Anisotropic two-mode Rabi model: lowest level of a sector

A doublet (σz = ±1, σ₊ = σ₋† = |↑⟩⟨↓|) couples to untruncated oscillators a and b. In units of a's quantum,
H = a†a + 2b†b + 0.5σz + 0.4(abσ₊ + a†b†σ₋) + 0.3(a†b†σ₊ + abσ₋).
Enclose the lowest energy E among the states that H connects to |0,0,↓⟩ (no quanta in a, none in b).

Bounds are rounded outwards (lower ones down, upper ones up). Gaps, misses and percentage errors come from the printed numbers.

abσ₊ annihilates |0,0,↓⟩, and a†b†σ₊ and a†b†σ₋ alternately generate |0,0,↓⟩, |1,1,↑⟩, |2,2,↓⟩, |3,3,↑⟩, |4,4,↓⟩, …. In this chain d(n) = ⟨n|H|n⟩ and β(n) = ⟨n−1|H|n⟩², counting sites from 0.
|2j,2j,↓⟩: d(2j) = 2j + 2(2j) − 0.5 = 6j − 0.5, β(2j) = 0.16(2j)².
|2j+1,2j+1,↑⟩: d(2j+1) = (2j+1) + 2(2j+1) + 0.5 = 6j + 3.5, β(2j+1) = 0.09(2j+1)².
Thus d = −0.5, 3.5, 5.5, 9.5, 11.5, 15.5, 17.5, 21.5, … and β = 0, 0.09, 0.64, 0.81, 2.56, 2.25, 5.76, 4.41, ….

For any weight q > 0, a link can lower the energy by at most qψ(n)² + (β/q)ψ(n−1)², by a completed square. So H ≥ diag R, with R(n) = d(n) − q(n) − β(n+1)/q(n+1) and q(0) = 0. The weights q(2j) = 2.5(2j) and q(2j+1) = 2.5(2j+1) give
R(2j) = 6j − 0.5 − 2.5(2j) − 0.036(2j+1) = 0.928j − 0.536,
R(2j+1) = 6j + 3.5 − 2.5(2j+1) − 0.064(2j+2) = 0.872j + 0.872.
So R = −0.536, 0.872, 0.392, 1.744, 1.32, … and E ≥ R(0) = −0.536.

Now keep sites 0 to 3 exact. Beyond site 3, R(n) ≥ R(4) = 1.32 ≥ x = −0.5231, so there the pivots of H − x, eliminated inwards by p(n) = d(n) − x − β(n+1)/p(n+1), are at least q(n). From q(4) = 10, rounding down:
p(3): 10.0231 − 2.56/10 → 9.7671
p(2): 6.0231 − 0.81/9.7671 → 5.9401
p(1): 4.0231 − 0.64/5.9401 → 3.9153
p(0): 0.0231 − 0.09/3.9153 → 0.0001
All are positive, so E ≥ −0.5231. The state ψ = (100, −8, 1) has Σψ² = 10065 and Σdψ² = −5000 + 224 + 5.5 = −4770.5, and the links subtract 2(800√0.09 + 8√0.64) ≥ 492.8, so ⟨H⟩ ≤ (−4770.5 − 492.8)/10065 ≤ −0.5229.

The coupling lowers the level by S = d(0) − E ≈ 0.0230. Each row is a separate certificate, whose pivots keep more digits than the worked ones.
last site kept | lower (pivots) | upper (chain cut there) | gap/S | time
1 | −0.52311 | −0.52237 | 0.032 | 3 ms
2 | −0.522990 | −0.522978 | 5.2e-4 | 3 ms
3 | −0.52298708 | −0.52298684 | 1.0e-5 | 3 ms
4 | −0.5229870377 | −0.5229870347 | 1.3e-7 | 3 ms

The bound −0.536 misses by 57% of S, of which 64% is ⟨R⟩ − R(0) and 36% the dropped squares. Uncertified, ⟨a†a⟩ ≈ 0.00605, ⟨b†b⟩ ≈ 0.00605 and ⟨σz⟩ ≈ −0.988.

Second-order perturbation theory about site 0 gives −0.5 − 0.09/4 ≈ −0.5225000, which is too high by 2.1% of S. Fourth order adds (0.09/4²)(0.09/4 − 0.64/6) ≈ −0.0004734, and the sum, −0.5229734, is too high by 0.059% of S. Without the odd links (rotating-wave approximation) the lowest level is the unpaired |0,0,↓⟩, at −0.5, which is too high by 100% of S.

With the couplings scaled by λ, new round weights, and the miss and S taken from each row's upper bound:
λ | bound from the least R | E | its miss/S
0.25 | −0.502250 | [−0.501409, −0.501408] | 60%
0.5 | −0.50900 | [−0.50566, −0.50565] | 59%
1.5 | −0.5810 | [−0.5532, −0.5531] | 53%
2 | −0.6440 | [−0.5986, −0.5985] | 46%
3 | −0.905 | [−0.755, −0.754] | 59%